Ising model on the Cairo pentagonal lattice, with J₁, J₂, J₃, J₇ and h

The infinite Cairo pentagonal lattice has sites (0,0), (4,4) of type A and (1,−3), (−3,−1), (3,1), (−1,3) of type B, repeated with periods (8,0) and (0,8), with metric R² = x² + y². Each site has a spin σ = ±1, and H = Σ J σᵢσⱼ − Σ h σᵢ, counting each pair once, with couplings labelled by symmetry class.

class | R² | example | pairs per site
1 | 8 | (5,−1) to (3,1), B–B | 1/3
2 | 10 | (0,0) to (3,1), A–B | 4/3
3 | 20 | (3,1) to (−1,3), B–B | 4/3
7 | 52 | (1,−3) to (−5,1), B–B | 4/3

Bound the ground-state energy per site, E₀, for (J₁, J₂, J₃, J₇, h) = (12, 3, −2, 3, 13), (12, −1, −5, 13, 5), (4, 1, −1, 1, 3), (8, 5, 7, −4, 6), (3, 3, −1, 1, 2) and (3, −1, −2, 1, 1).

With spatial averages M = ⟨σ⟩ and C = ⟨σᵢσⱼ⟩, the energy per site is E = (1/3)J₁C₁ + (4/3)J₂C₂ + (4/3)J₃C₃ + (4/3)J₇C₇ − (1/3)hM_A − (2/3)hM_B. An inequality that holds in every state of a small cluster can be averaged over all the cluster's symmetry images. That makes it a linear constraint on these moments in any configuration, periodic or not. Below, a, b, c, … are the values on a cluster's sites, in order, and brackets give the classes of their pairs. Each step adds a constraint that the last optimum violates, and minimizes E again. The steps were picked from a wider search, with the final certificate known.

For (12, 3, −2, 3, 13), E = −(13/3)M_A − (26/3)M_B + 4C₁ + 4C₂ − (8/3)C₃ + 4C₇. Term by term, E ≥ −83/3 at the moments (M_A, M_B, C₁, C₂, C₃, C₇) = (1, 1, −1, −1, 1, −1).
On the pair a (0,0), b (3,1) [types AB; in class 2], L₁ = ⟨(1−a)(1−b)⟩ = 1 − M_A − M_B + C₂ ≥ 0. It was −2 at the last optimum; now linear programming gives E ≥ −59/3 at (1, 1, −1, 1, 1, −1).
On (1,−3), (−5,1) [types BB; in class 7], L₂ = ⟨(1−a)(1−b)⟩ = 1 − 2M_B + C₇ ≥ 0. It was −2; now E ≥ −15 at (1, 0, −1, 0, 1, −1).
On the triangle a (3,1), b (−1,3), c (1,5) [types BBB; bc in class 1; ab, ac in 3], ⟨(b+c−a)²⟩ = 3 + 2C₁ − 4C₃ ≥ 1, as the sum is odd, so L₃ = 1 + C₁ − 2C₃ ≥ 0. It was −2; now E ≥ −37/3 at (1, 0, −1, 0, 0, −1).
On (5,−1), (−1,3), (1,5) [types BBB; bc in 1; ab, ac in 7], (a+b+c)² ≥ 1 gives L₄ = 1 + C₁ + 2C₇ ≥ 0. It was −2; now E ≥ −32/3 at (1, 1/2, −1, 1/2, 0, 0).
On (5,−1), (3,1) [types BB; in class 1], L₅ = ⟨(1−a)(1−b)⟩ = 1 − 2M_B + C₁ ≥ 0. It was −1; now E ≥ −85/9 at (1, 1/3, −1/3, 1/3, 1/3, −1/3).
The certificate is E + 85/9 = 4L₁ + (10/9)L₂ + (4/3)L₃ + (13/9)L₄ + (11/9)L₅ + (1/3)(1 − M_A), in which no term is negative. From above, a search of periodic cells suggests σ = −1 only where y ≡ 1, 3 mod 12 (18-site cell). Per cell 4 of 6, 8 of 24, 8 of 24 and 16 of 24 pairs are antiparallel, which matches the optimum, so E₀ = −85/9.
Relative to the ordering energy (a uniformly random configuration’s energy minus this one’s), 85/9, the gap went 193%, 108%, 59%, 31%, 13%, 0, and dropping one constraint reopens it to 56% (L₁), 24% (L₂), 19% (L₃), 31% (L₄) or 13% (L₅). For general couplings the multipliers are 4J₂/3 on L₁, (4J₇ + 2h − 2J₁ − 4J₂ − 4J₃)/9 on L₂, −2J₃/3 on L₃, (J₁ + 2J₂ + 2J₃ + 4J₇ − h)/9 on L₄, (2J₁ − 2J₂ + 4J₃ − 4J₇ + h)/9 on L₅ and (h − 4J₂)/3 on (1 − M_A). Varying J₃ alone, the proof holds for −19/4 ≤ J₃ ≤ 0.

For (12, −1, −5, 13, 5), E = −(5/3)M_A − (10/3)M_B + 4C₁ − (4/3)C₂ − (20/3)C₃ + (52/3)C₇. With L₁ to L₅, E ≥ −23 at (1, 0, 1, 1, 1, −1).
On the sites of L₁, L₆ = ⟨(1−a)(1+b)⟩ = 1 − M_A + M_B − C₂ ≥ 0. It was −1; now E ≥ −65/3 at (1, 0, 1, 0, 1, −1).
On (5,−1), (3,1), (−1,3) [types BBB; ab in 1; bc in 3; ac in 7], (a−b+c)² ≥ 1 gives L₇ = 1 − C₁ − C₃ + C₇ ≥ 0. It was −2; now E ≥ −89/6 at (1, 1/4, 0, 1/4, 1/2, −1/2).
On a (5,−1), b (3,1), c (−1,3), d (1,5) [types BBBB; ab, cd in 1; bc, bd in 3; ac, ad in 7], ⟨(a−b+c+d−1)²⟩ = 5 − 4M_B − 4C₃ + 4C₇ ≥ 1, so L₈ = 1 − M_B − C₃ + C₇ ≥ 0. It was −1/4; now E ≥ −41/3 at (1, 0, 0, 0, 1/2, −1/2).
The certificate is E + 41/3 = (1/6)L₃ + (11/2)L₄ + (4/3)L₆ + (5/3)L₇ + (14/3)L₈ + (1/3)(1 − M_A). Take σ = −1 only where y ≡ 1, 3, 5, 7 mod 16 (12-site cell). Per cell 2 of 4, 8 of 16, 4 of 16 and 12 of 16 pairs are antiparallel, which matches the optimum, so E₀ = −41/3.
Relative to the ordering energy, 41/3, the gap went 68%, 59%, 8.5%, 0, and dropping one constraint reopens it to 1.6% (L₃), 68% (L₄), 9.8% (L₆), 24% (L₇) or 8.5% (L₈). The simpler choice of σ = −1 only where x + y ≡ 2 mod 4 (6-site cell) has moments (1, 0, 1, 0, −1, −1), so the certificate's nonzero terms are L₃ = 4 and L₈ = 1, and it lies (1/6)·4 + (14/3)·1 = 16/3 above the lower bound.

For (4, 1, −1, 1, 3), E = −M_A − 2M_B + (4/3)C₁ + (4/3)C₂ − (4/3)C₃ + (4/3)C₇. With L₁ to L₈, E ≥ −3 at (−1/3, 1/3, −1/3, −1, 1/3, −1/3).
On (0,0), (3,1), (−1,3) [types ABB; ab, ac in 2; bc in 3], (a+b+c)² ≥ 1 gives L₉ = 1 + 2C₂ + C₃ ≥ 0. It was −2/3; now E ≥ −26/9 at (0, 1/3, −1/3, −2/3, 1/3, −1/3).
On a (1,−3), b (5,−1), c (0,0), d (3,1), e (−1,3) [types BBABB], add these lines, whose means follow the arrows:
  −c → −M_A
  −(b + d + e) → −3M_B
  bd → C₁
  ac + cd + ce → 3C₂
  de − ab → 0, in class 3
  be → C₇
Over 2⁵ states the least sum is −3, so L₁₀ = 3 − M_A − 3M_B + C₁ + 3C₂ + C₇ ≥ 0. It was −2/3; now E ≥ −25/9 at (1/3, 1/3, −1/3, −1/3, 1/3, −1/3).
The certificate is E + 25/9 = (5/6)L₁ + (5/18)L₂ + (2/3)L₃ + (4/9)L₄ + (1/18)L₅ + (1/6)L₁₀. Take σ = −1 only where y ≡ 0, 5, 7 mod 12 (18-site cell). Per cell 4 of 6, 16 of 24, 8 of 24 and 16 of 24 pairs are antiparallel, which matches the optimum, so E₀ = −25/9.
Relative to the ordering energy, 25/9, the gap went 8.0%, 4.0%, 0, and dropping one constraint reopens it to 13% (L₁), 38% (L₃), 32% (L₄), 2.0% (L₅) or 4.0% (L₁₀). Dropping just L₂ costs nothing. As C₂ = −1/3 − (1/2)L₁ − (1/6)L₂ − (1/6)L₄ − (1/3)L₅ + (1/2)L₁₀, any configuration within ε of E₀ has −1/3 − 6ε ≤ C₂ ≤ −1/3 + 3ε.

For (8, 5, 7, −4, 6), E = −2M_A − 4M_B + (8/3)C₁ + (20/3)C₂ + (28/3)C₃ − (16/3)C₇. With L₁ to L₁₀, E ≥ −58/3 at (1, 0, −1, 0, −1, 1).
On the sites of L₄, (b+c−a)² ≥ 1 gives L₁₁ = 1 + C₁ − 2C₇ ≥ 0. It was −2; now E ≥ −16 at (0, 1, 1, 0, −1, 1).
On (3,1), (−1,3) [types BB; in class 3], L₁₂ = ⟨(1−a)(1−b)⟩ = 1 − 2M_B + C₃ ≥ 0. It was −2; now E ≥ −14 at (1, 0, −1, 0, −1, 0).
On the sites of L₃, (a+b+c)² ≥ 1 gives L₁₃ = 1 + C₁ + 2C₃ ≥ 0. It was −2, but (1, 0, 1, 0, −1, 1) still reaches −14.
On the sites of L₇, (b+c−a)² ≥ 1 gives L₁₄ = 1 − C₁ + C₃ − C₇ ≥ 0. It was −2; now E ≥ −11 at (1/2, 1/4, 0, −1/4, −1/2, 1/2).
On the sites of L₈, ⟨(b+c+d−a−1)²⟩ = 5 − 4M_B + 4C₃ − 4C₇ ≥ 1, so L₁₅ = 1 − M_B + C₃ − C₇ ≥ 0. It was −1/4; now E ≥ −21/2 at (3/4, 0, 0, −1/4, −1/2, 1/2).
On a (5,−1), b (0,0), c (3,1), d (−1,3), e (1,5) [types BABBB; ac, de in 1; bc, bd in 2; cd, ce in 3; ab, be in a further class 4, with R² = 26; ad, ae in 7], ⟨(b+c+d+e−a)²⟩ = 5 + 4C₂ + 4C₃ − 4C₇ ≥ 1, so L₁₆ = 1 + C₂ + C₃ − C₇ ≥ 0. It was −1/4; now E ≥ −10 at (1/3, 1/3, −1/3, −1/3, −1/3, 1/3).
On the sites of L₁₀, add:
  −c → −M_A
  −(a + d + e) → −3M_B
  ac + cd + ce → 3C₂
  ab + ad + de → 3C₃
  −be → −C₇
Over 2⁵ states the least sum is −3, so L₁₇ = 3 − M_A − 3M_B + 3C₂ + 3C₃ − C₇ ≥ 0. It was −2/3; now E ≥ −28/3 at (1, 0, 0, 0, −1/2, 1/2).
The certificate is E + 28/3 = L₁ + (5/6)L₁₁ + (11/6)L₁₃ + (8/3)L₁₆ + L₁₇. Take σ = −1 only where y ≡ 1, 5, 11, 15 mod 16 (12-site cell). Per cell 2 of 4, 8 of 16, 12 of 16 and 4 of 16 pairs are antiparallel, which matches the optimum, so E₀ = −28/3.
Relative to the ordering energy, 28/3, the gap went 107%, 71%, 50%, 50%, 18%, 13%, 7.1%, 0, and dropping one constraint reopens it to 2.4% (L₁), 7.1% (L₁₁), 34% (L₁₃), 7.1% (L₁₆) or 7.1% (L₁₇). For general couplings the multipliers are (3J₁ + 12J₂ − 6J₃ + 6J₇ − 2h)/6 on L₁, (J₁ − 4J₂ − 2J₃ − 6J₇ + 2h)/12 on L₁₁, (3J₁ + 4J₂ + 2J₃ + 6J₇ − 2h)/12 on L₁₃, (4J₂ − 2h)/3 on L₁₆, (2J₃ + 2h − J₁ − 4J₂ − 2J₇)/6 on L₁₇ and (2J₃ + h − J₁ − 4J₂ − 2J₇)/3 on (1 − M_A). Varying h alone, the proof holds for 6 ≤ h ≤ 9.

For (3, 3, −1, 1, 2), E = −(2/3)M_A − (4/3)M_B + C₁ + 4C₂ − (4/3)C₃ + (4/3)C₇. With L₁ to L₁₇, E ≥ −9/2 at (1/4, 0, 0, −3/4, 1/2, −1/2).
On a (0,0), b (3,1), c (1,5), d (−3,−1) [types ABBB; ab, da in 2; bc in 3; cd in 7], one of a ≠ b, b = c, c ≠ d, d ≠ a must fail. Their failure rates obey 2(1 + C₂)/2 + (1 − C₃)/2 + (1 + C₇)/2 ≥ 1, or L₁₈ = 2 + 2C₂ − C₃ + C₇ ≥ 0. It was −1/2; now E ≥ −37/9 at (1/3, 0, −1/3, −2/3, 1/3, −1/3).
On a (5,−1), b (0,0), c (3,1), d (−1,3), e (4,4), f (1,5) [types BABBAB], add:
  −(b + e) → −2M_A
  −(a + c + d + f) → −4M_B
  ac + df → 2C₁
  2(bc + ce) + bd + ef → 6C₂
  −(cd + cf) → −2C₃
  ad + af → 2C₇
  ab + ae − (bf + de) → 0, in class 4
Over 2⁶ states the least sum is −6, so L₁₉ = 3 − M_A − 2M_B + C₁ + 3C₂ − C₃ + C₇ ≥ 0. It was −1/3; now E ≥ −35/9 at (2/3, −1/3, −1/3, −2/3, 1/3, −1/3).
The certificate is E + 35/9 = (5/18)L₃ + (1/18)L₄ + (4/9)L₉ + (5/9)L₁₈ + (2/3)L₁₉. Take σ = −1 only where y ≡ 0, 1, 5, 7, 9, 11, 15, 16, 20 mod 24 (18-site cell). Per cell 4 of 6, 20 of 24, 8 of 24 and 16 of 24 pairs are antiparallel, and the moments are (0, 0, −1/3, −2/3, 1/3, −1/3), so E₀ = −35/9.
Relative to the ordering energy, 35/9, the gap went 16%, 5.7%, 0, and dropping one constraint reopens it to 7.1% (L₃), 2.9% (L₄), 11% (L₉), 7.1% (L₁₈) or 5.7% (L₁₉). The simpler choice of σ = −1 on type A and σ = +1 on type B has moments (−1, 1, 1, −1, 1, 1), so the certificate's nonzero term is L₄ = 4, and it lies (1/18)·4 = 2/9 above the lower bound.

For (3, −1, −2, 1, 1), E = −(1/3)M_A − (2/3)M_B + C₁ − (4/3)C₂ − (8/3)C₃ + (4/3)C₇. With L₁ to L₁₉, E ≥ −10/3 at (1/3, 1/3, −1/3, 1, 1/3, −1/3).
On the sites of L₁₈, one of a = b, b = c, c ≠ d, d = a must fail. Their failure rates obey 2(1 − C₂)/2 + (1 − C₃)/2 + (1 + C₇)/2 ≥ 1, or L₂₀ = 2 − 2C₂ − C₃ + C₇ ≥ 0. It was −2/3; now E ≥ −3 at (2/3, 1/3, −1/3, 2/3, 1/3, −1/3).
On a (0,0), b (−5,1), c (3,1), d (1,5) [types ABBB; ac in 2; cd in 3; ab, ad in 4; bd in 7; bc in a further class 9, with R² = 64], ⟨(a+b−c+d−1)²⟩ = 5 − 2M_A − 2M_B − 2C₂ − 2C₃ + 2C₇ + 4C₄ − 2C₉ ≥ 1, so 2 − M_A − M_B − C₂ − C₃ + C₇ + 2C₄ − C₉ ≥ 0. On a (1,−3), b (−3,−1), c (0,0), d (−5,1), e (1,5) [types BBABB; bd in 1; ac, bc in 2; ab in 3; cd, ce in 4; ad, be, de in 7; ae in 9], ⟨(a+b−c+d+e)²⟩ = 5 + 2C₁ − 4C₂ + 2C₃ + 6C₇ − 4C₄ + 2C₉ ≥ 1, so 2 + C₁ − 2C₂ + C₃ + 3C₇ − 2C₄ + C₉ ≥ 0. Adding these two cancels C₄ and C₉ and leaves L₂₁ = 4 − M_A − M_B + C₁ − 3C₂ + 4C₇ ≥ 0. It was −2/3; now E ≥ −62/21 at (5/7, 3/7, −1/7, 5/7, 3/7, −1/7).
The certificate is E + 62/21 = (5/21)L₂ + (13/14)L₃ + (11/42)L₆ + (8/21)L₈ + (3/7)L₂₀ + (1/14)L₂₁. Take σ = −1 only at (3,1), (7,3), (4,4), (1,5), (5,7), with periods (16,0), (0,16) (24-site cell). Per cell 4 of 8, 4 of 32, 8 of 32 and 16 of 32 pairs are antiparallel, and the moments are (3/4, 1/2, 0, 3/4, 1/2, 0), so −62/21 ≤ E₀ ≤ −35/12. The gap, (1/14)·(1/2) = 1/28, comes from L₂₁ = 1/2. The search did not close it.
Relative to the ordering energy, 35/12, the gap went 14%, 2.9%, 1.2%, and dropping one constraint widens it to 54% (L₃), 3.6% (L₆), 4.1% (L₈), 9.7% (L₂₀) or 2.9% (L₂₁). Dropping just L₂ costs nothing. The simpler choice of σ = +1 everywhere has moments (1, 1, 1, 1, 1, 1), so the certificate's nonzero term is L₂₁ = 4, and it lies (1/14)·4 = 2/7 above the lower bound.

The searches whose results were kept took 0.7 s.